Weighted cluster bounds for the extended Hubbard model on the triangular lattice at n = 7/6

Spin-½ electrons move on an infinite two-dimensional lattice. The bond vectors, in the lattice basis, are (1,0), (0,1), (1,1). Each site has six bonds.

  H = Σ_bonds [−t T_ij + V n_i n_j] + Σ_sites U d_i,

with T_ij = Σ_σ (c†_iσ c_jσ + h.c.), n_i = n_i↑ + n_i↓ and d_i = n_i↑ n_i↓. Here t = 1, V = 2 and U = 1. There are n = 7/6 electrons per site, and e is the ground-state energy per site. How well do clusters of 2 to 8 sites bound e from below?

Bounds are rounded outwards (lower ones down, upper ones up), and levels are rounded down unless marked “about”. Unless stated otherwise, gaps and percentages come from the printed numbers.

Single bonds. Sharing each site's terms equally among its bonds writes H as a sum of two-site operators h.
  3 per cell: h = −T_12 + 2 n_1 n_2 + (1/6)(d_1 + d_2). Its covalent and even ionic singlets form [[2, −2], [−2, 1/6]]. With N = 0 to 4 electrons the lowest levels are 0, −1, 13/12 − (1/12)√697 ≥ −1.1168, 19/6 and 25/3.
A bond holds N = 7/3 on average, and the cheapest mixture has N = 2 and 3, with weights 2/3 and 1/3, so e ≥ 3 × [2/3 × (−1.1168) + 1/3 × (3.1666)] = 0.9330.

Upper bounds come from trial states. Uncorrelated sites, filled at random so as to minimize just the on-site terms, have energy 25/3. A Hartree–Fock state in a tripled cell (densities that differ by up to 1.58 on equivalent sites) gives e ≤ 5.7769. Separate strips holding 5/6 of the bonds, in matrix-product states of bond dimension 50, give e ≤ 6.1479. A gap is the distance from a lower bound to 5.7769, relative to the energy 25/3 − 5.7769 ≈ 2.5564 gained over the uncorrelated sites.

Anderson's clusters. Averaging a ground state over the lattice's symmetries keeps its energy and gives equivalent terms equal means. So if a cluster operator h has the same total coefficient, for each type of term, as one cell of H − μ Σ n_i, then e − (7/6)μ = ⟨h⟩, which is at least the lowest level λ of h over all sectors of particle number and Sᶻ. Each bound has its own best μ, and a cluster's means refer to a mixture of the lowest states of h with the right density. The table gives the lower bound on e when each total is shared equally, and when the shares are optimized. Sites are named by position, so 10 is the site at (1,0).
row | sites | shape | bonds | largest sector | equal weights | optimized | gap | seconds
(a) | 00 01 11 | triangle | 3 | 9 | 4.4425 | 4.4425 | 52% | <0.1
(b) | 00 01 10 11 | two triangles | 5 | 36 | 2.6404 | 4.9869 | 31% | 0.1
(c) | 00 01 02 11 12 | three triangles | 7 | 100 | 2.4902 | 5.1707 | 24% | 0.3
(d) | 00 01 02 11 12 22 | four triangles | 9 | 400 | 2.0196 | 5.2606 | 20% | 0.5
(e) | 00 01 10 11 12 21 | four triangles | 9 | 400 | 2.3147 | 5.2898 | 19% | 0.7
(f) | 00 01 10 11 12 21 22 | six triangles | 12 | 1225 | 3.5864 | 5.4142 | 14% | 1
(g) | 00 01 02 10 11 12 21 22 | seven triangles | 14 | 4900 | 3.3816 | 5.4518 | 13% | 14
With equal weights (b), (c), (d), (e), (f) and (g) each lose to some smaller cluster. Optimized, (b) with 4 sites beats every equal-weight row.

Number the sites as listed, from 1. Row (b) has bonds 12 13 14 24 34. Its optimized weights, at μ = 16.1, round to
  h = −2.38(T_12 + T_13 + T_24 + T_34)/4 − 0.62 T_14 + 1.65(d_1 + d_4)/2 − 0.65(d_2 + d_3)/2 + 3.47(n_1 n_2 + n_1 n_3 + n_2 n_4 + n_3 n_4)/4 + 2.53 n_1 n_4 − 12.05(n_1 + n_4)/2 − 4.05(n_2 + n_3)/2.
With 0, 1, 2, … electrons the lowest levels are about 0.00, −6.93, −12.48, −13.794, −13.788, −13.802, −13.804, −11.15, −7.20. The proved minimum gives e ≥ −13.8038 + 16.1 × 7/6 ≥ 4.9795. A separate certificate, not shown, has less rounded coefficients, and its own minimum over all particle numbers gives 4.9869.

Row (d) has bonds 12 14 23 24 25 35 45 46 56. Its optimized weights, at μ = 16.02, round to
  h = −1.41(T_12 + T_14 + T_23 + T_35 + T_46 + T_56)/6 − 1.59(T_24 + T_25 + T_45)/3 + 0.44(d_1 + d_3 + d_6)/3 + 0.56(d_2 + d_4 + d_5)/3 + 2.95(n_1 n_2 + n_1 n_4 + n_2 n_3 + n_3 n_5 + n_4 n_6 + n_5 n_6)/6 + 3.05(n_2 n_4 + n_2 n_5 + n_4 n_5)/3 − 4.02(n_1 + n_3 + n_6)/3 − 12(n_2 + n_4 + n_5)/3.
The levels are about 0.00, −5.12, −9.56, −11.38, −12.77, −13.06, −13.34, −13.429, −13.397, −13.00, −12.18, −9.82, −7.04. The proved minimum gives e ≥ −13.4295 + 16.02 × 7/6 = 5.2605. A separate certificate with less rounded coefficients gives 5.2606.

Row (e) has bonds 12 13 14 24 25 34 36 45 46. Its optimized weights, at μ = 15.84, round to
  h = −0.63(T_12 + T_13)/2 − 0.53 T_14 − 0.86(T_24 + T_34)/2 − 0.37(T_25 + T_36)/2 − 0.61(T_45 + T_46)/2 + 0.04 d_1 + 0.47(d_2 + d_3)/2 + 0.31 d_4 + 0.18(d_5 + d_6)/2 + 0.9(n_1 n_2 + n_1 n_3)/2 + 1.08 n_1 n_4 + 2.21(n_2 n_4 + n_3 n_4)/2 + 0.88(n_2 n_5 + n_3 n_6)/2 + 0.93(n_4 n_5 + n_4 n_6)/2 − 2.51 n_1 − 5.32(n_2 + n_3)/2 − 5.64 n_4 − 2.37(n_5 + n_6)/2.
The levels are about 0.00, −5.91, −11.43, −12.16, −12.80, −13.178, −13.184, −13.204, −13.191, −13.190, −13.14, −10.12, −6.68. The proved minimum gives e ≥ −13.2042 + 15.84 × 7/6 = 5.2758. A separate certificate with less rounded coefficients gives 5.2898.

Row (f) has bonds 12 13 14 24 25 34 36 45 46 47 57 67. In its certificate, at μ = 16.08, h is the sum over rows of the coefficient times the average of the operators.
operators | equal share | mean at equal shares (uncertified) | optimized coefficient, rounded
T_ij, total −3:
  T_12, T_13, T_25, T_36, T_57, T_67 | 1/2 | 0.88 | −0.9
  T_14, T_24, T_34, T_45, T_46, T_47 | 1/2 | 0.32 | −2.1
d_i, total 1:
  d_1, d_2, d_3, d_5, d_6, d_7 | 6/7 | 0.52 | 0.92
  d_4 | 1/7 | 0.002 | 0.08
n_i n_j, total 6:
  n_1 n_2, n_1 n_3, n_2 n_5, n_3 n_6, n_5 n_7, n_6 n_7 | 1/2 | 1.55 | 1.9
  n_1 n_4, n_2 n_4, n_3 n_4, n_4 n_5, n_4 n_6, n_4 n_7 | 1/2 | 0.10 | 4.1
n_i, total −16.08:
  n_1, n_2, n_3, n_5, n_6, n_7 | 6/7 | 1.35 | −10.66
  n_4 | 1/7 | 0.08 | −5.42
The levels are about 0.00, −5.63, −11.12, −11.74, −12.31, −12.74, −13.18, −13.347, −13.349, −13.20, −13.344, −13.342, −13.30, −10.32, −7.16. The proved minimum gives e ≥ −13.3489 + 16.08 × 7/6 = 5.4111. A separate certificate with less rounded coefficients gives 5.4142. Equal weights let ⟨n_1 n_2⟩ exceed ⟨n_1 n_4⟩ by 1.45, and the optimum brings both to about 1.08.

Reweighting (f) gains 1.8278, or 83% of its gap at equal weights. By the unrounded bounds of separate runs, reweighting only n_i gives 79% of that gain, only d_i gives 67%, only n_i n_j gives 59% and only T_ij gives 19%. Reweighting all but n_i gives 81%, all but d_i gives over 99%, all but n_i n_j gives 81% and all but T_ij gives 93%.

The gap 0.3627 of (f) splits among the terms of H by the difference of their uncertified means:
term | coefficient per site | mean in the bound | in the best trial state | part of the gap
T_ij | −3 | 0.51356 | 0.36753 | 0.4381
d_i | 1 | 0.44807 | 0.47903 | 0.0310
n_i n_j | 6 | 1.08448 | 1.06673 | −0.1065
These approximate parts add up to 0.3626.

Result: 5.4518 ≤ e ≤ 5.7769, a gap of 13%. The lower bound comes from row (g), by a separate certificate that is not shown.